Building the Kantorovich potential of five electrons on 12 sites of a simple cubic lattice

A finite lattice model has five electrons, at most one per site. The sites are A (1,0,0), B (0,1,0), C (1,1,0), D (0,2,0), E (1,2,0), F (0,3,0), G (0,0,1), H (1,0,1), J (0,1,1), K (1,1,1), L (2,1,1), M (1,2,1). The Coulomb pair energy 100/r is rounded to w = 100, 71, 58, 50, 45, 41, 33, 32, 30 at squared distances r² = 1, 2, 3, 4, 5, 6, 9, 10, 11. The mean occupations are ρ = A 0.25, B 0.45, C 0.45, D 0.45, E 0.7, F 0.3, G 0.35, H 0.3, J 0.7, K 0.4, L 0.25, M 0.4. A plan is a mixture of configurations (lists of occupied sites) with these means, and V is the least mean repulsion of any plan. No quantum state with these occupations has less.

The pair energies are
   B   C   D   E   F  G   H   J   K   L   M
A 71 100  45  50  32 71 100  58  71  58  45
B    100 100  71  50 71  58 100  71  45  58
C         71 100  45 58  71  71 100  71  71
D            100 100 45  41  71  58  41  71
E                 71 41  45  58  71  58 100
F                    32  30  45  41  33  58
G                       100 100  71  45  45
H                            71 100  71  50
J                               100  50  71
K                                   100 100
L                                        71

Given any potential u on the sites, call a configuration's repulsion minus its sum of u its net energy. If c is the lowest of the 792 net energies, averaging gives V ≥ c + Σ u_i ρ_i. Start from the potential of ρ less the one unit of charge nearest the site (its own first), rounded: u = A 223, B 293, C 308, D 273, E 277, F 182, G 227, H 234, J 285, K 313, L 211, M 267. The lowest is CDHJM, with c = 659 − 308 − 273 − 234 − 285 − 267 = −708, so V ≥ −708 + 1331.45 = 623.45.

If every lowest configuration has at most k electrons in a set S, but ρ(S) > k, raising u on S by δ gains δ(ρ(S) − k), until a fuller configuration ties. Each step scans many sets for an S with a large gain. It lists the configurations that are lowest, then one that ties with them soonest and its present net energy.
1. S = ABCEJKLM has ρ = 3.6 but gets 3 from CDHJM. ABEFK has 4 there, at 599 − 223 − 293 − 277 − 182 − 313 = −689, so δ = 19. Now u = (242, 312, 327, 273, 296, 182, 227, 234, 304, 332, 230, 286), c = −765, V ≥ 634.85.
2. S = CE has ρ = 1.15 but gets 1 from ABEFK, ABEJK, ABEJL, ADEJK, CDHJM. BCEJL has 2 there, at 724 − 312 − 327 − 296 − 304 − 230 = −745, so δ = 20. Now u = (242, 312, 347, 273, 316, 182, 227, 234, 304, 332, 230, 286), c = −785, V ≥ 637.85.
3. S = EFGJM has ρ = 2.45 but gets 2 from ABEFK, ABEJK, ABEJL, ADEJK, BCEJL, CDHJM. AEFJK has 3 there, at 597 − 242 − 316 − 182 − 304 − 332 = −779, so δ = 6. Now u = (242, 312, 347, 273, 322, 188, 233, 234, 310, 332, 230, 292), c = −797, V ≥ 640.55.
4. S = DEGLM has ρ = 2.15 but gets at most 2 from ABEFK, ABEJK, ABEJL, ADEJK, AEFJK, BCEJL, BEFGK, CDHJM, CEFJK, CEHJM. CDJLM has 3 there, at 659 − 347 − 273 − 310 − 230 − 292 = −793, so δ = 4. Now u = (242, 312, 347, 277, 326, 188, 237, 234, 310, 332, 234, 296), c = −805, V ≥ 641.15.
5. S = GJ has ρ = 1.05 but gets 1 from ABEJL, ADEJK, BCEJL, BEFGK, CDHJM, CDJLM, CEHJM. CEGJL has 2 there, at 652 − 347 − 326 − 237 − 310 − 234 = −802, so δ = 3. Now u = (242, 312, 347, 277, 326, 188, 240, 234, 313, 332, 234, 296), c = −808, V ≥ 641.3.
6. S = BDEGJM has ρ = 3.05 but gets 3 from ABEJL, ADEJK, BCEJL, BEFGK, CDHJM, CDJLM, CEGJL, CEHJM. ABEJM has 4 there, at 682 − 242 − 312 − 326 − 313 − 296 = −807, so δ = 1. Now u = (242, 313, 347, 278, 327, 188, 241, 234, 314, 332, 234, 297), c = −811, V ≥ 641.35.

No set is short now, yet the lowest configurations still can't be mixed into ρ. Maximizing over all potentials at once, a linear program, gives u = (234, 313, 339, 280, 329, 188, 241, 234, 320, 330, 234, 297), c = −811 and V ≥ 641.45. Its lowest configurations do yield a plan, which attains that bound:
probability | configuration | repulsion | sum of u
0.3 | BEFGK | 71 + 50 + 71 + 71 + 71 + 41 + 71 + 32 + 41 + 71 = 590 | 1401
0.25 | CDHJM | 71 + 71 + 71 + 71 + 41 + 71 + 71 + 71 + 50 + 71 = 659 | 1470
0.1 | ABEJL | 71 + 50 + 58 + 58 + 71 + 100 + 45 + 58 + 58 + 50 = 619 | 1430
0.1 | ADEJK | 45 + 50 + 58 + 71 + 100 + 71 + 58 + 58 + 71 + 100 = 682 | 1493
0.05 | ABEJM | 71 + 50 + 58 + 45 + 71 + 100 + 58 + 58 + 100 + 71 = 682 | 1493
0.05 | CDEJL | 71 + 100 + 71 + 71 + 100 + 71 + 41 + 58 + 58 + 50 = 691 | 1502
0.05 | CDJLM | 71 + 71 + 71 + 71 + 71 + 41 + 71 + 50 + 71 + 71 = 659 | 1470
0.05 | CEGJL | 100 + 58 + 71 + 71 + 41 + 58 + 58 + 100 + 45 + 50 = 652 | 1463
0.05 | CEHJM | 100 + 71 + 71 + 71 + 45 + 58 + 100 + 71 + 50 + 71 = 708 | 1519
Hence V = 0.3·590 + 0.25·659 + 0.1·619 + 0.1·682 + 0.05·682 + 0.05·691 + 0.05·659 + 0.05·652 + 0.05·708 = 641.45, which is 154.99 below the mean field, Σ_{i<j} w_ij ρ_i ρ_j ≈ 796.44. Relative to that 154.99, the gap was 12% initially, 4.3% after step 1, 0.58% after step 3, 0.097% after step 5 and 0.065% after step 6.